Saturation field of competing exchange on a bond-depleted square lattice, J = (1, −1, 1, 1)

Spins 1/2 sit on an infinite square lattice with 1/5 of its bonds removed. Its 2D cell has five sites (A, B1, B2, C1, C2), and B1(−1,0) is B1 shifted by (−1,0) cells. Each cell's eight bonds form four symmetry classes:
class 1, J₁ = 1: A–B1, A–B2 (making three-site paths)
class 2, J₂ = −1: A–B1(−1,0), A–B2(−1,0) (making three-site paths)
class 3, J₃ = 1: B1–C1, B2–C2(0,−1) (making dimers)
class 4, J₄ = 1: C1–C2, C1–C2(−1,0) (making chains)
H = Σ J Sᵢ·Sⱼ − h Σ Sᶻᵢ counts each bond once, with ħ = 1. Bound h*, the least h at which the fully polarized state is a ground state.

Bounds are rounded outwards (lower ones down, upper ones up). Gaps come from the printed bounds.

Let p₁, p₂, p₃, p₄ average the singlet projector Π = 1/4 − S·S by class, and n average ν = 1/2 − Sᶻ. A cell's energy exceeds the polarized state's by −2p₁ + 2p₂ − 2p₃ − 2p₄ + 5hn. Since 0 ≤ Πᵢⱼ ≤ νᵢ + νⱼ, and the antiferromagnetic couplings sum to 2 at A, 2 at B1 and 3 at C1, h* ≤ 3.

Give a magnon, or one flipped spin, the amplitudes u = 0, −1, 1, 4, −4 on A, B1, B2, C1, C2 in every cell. A bond's Π is then (Δu)²/2, and by class Σ(Δu)² is 2 × 1² = 2, 2 × 1² = 2, 2 × 5² = 50 and 2 × 8² = 128. So h* ≥ (2 − 2 + 50 + 128)/(2 × 34) = 89/34 > 2.617.

This optimized state lies below the polarized one for h under its entry, by interval arithmetic.
state | h* ≥
one magnon, with Bloch phases (0°, 0°) per cell | 2.618
A search for compact bound states of two, three or four magnons found none that beats one magnon.

Spread the coefficients of −2p₁ + 2p₂ − 2p₃ − 2p₄ + 5hn over a cluster to make an operator W, perhaps with added terms whose weights cancel over equivalent places. If W ≥ 0, then summing its symmetry copies shows that no state lies below the polarized one, so h* ≤ h. Here is one of 12 clusters tried with tuned weights, the best trade-off of bound and simplicity in its size range:
I, a hexagon with one of its seven neighbours: A, B1, C1, C2(−1,0), C1(−1,0), B1(−1,0), C2
The table has the best h at which a search by Newton's method certified each, to 0.001, with the number of free weights in brackets.
cluster | sites | equal weights | tuned weights | added pair terms | added three-site terms | gap relative to 2.618 | seconds
I | 7 | 3.170 | 2.619 (7) | 2.619 (17) | 2.619 (25) | 0.038% | 0.4

At h = 2.62, number the sites of I from 1 to 7 and share out these weights evenly:
Π, class 1, total −2: −2 over 1–2
Π, class 2, total 2: 2 over 1–6
Π, class 3, total −2: −0.66 over 2–3; −1.34 over 5–6
Π, class 4, total −2: −0.49 over 3–4; −0.83 over 3–7; −0.68 over 4–5
ν, A sites, total 2.62: 2.62 over 1
ν, B sites, total 5.24: 2.73 over 2; 2.51 over 6
ν, C sites, total 5.24: 1.72 over 3; 1.18 over 4; 1.51 over 5; 0.83 over 7
With 1 to 6 flipped spins, W's lowest levels are 0.00089, 0.19, 0.99, 2.4, 4.9, 8.4, and no other sector of flipped spins goes below the least of them. Interval Cholesky factorization proves W ≥ 0.00089 outside the polarized state, where it vanishes, so h* ≤ 2.62. The table's 2.619 comes from a separate certificate at that h, with the weights tuned to seven decimals.

The best upper bound is the table's entry for I with tuned weights, whose certificate isn't printed. So 2.618 ≤ h* ≤ 2.619. The two sides are only 0.001 apart.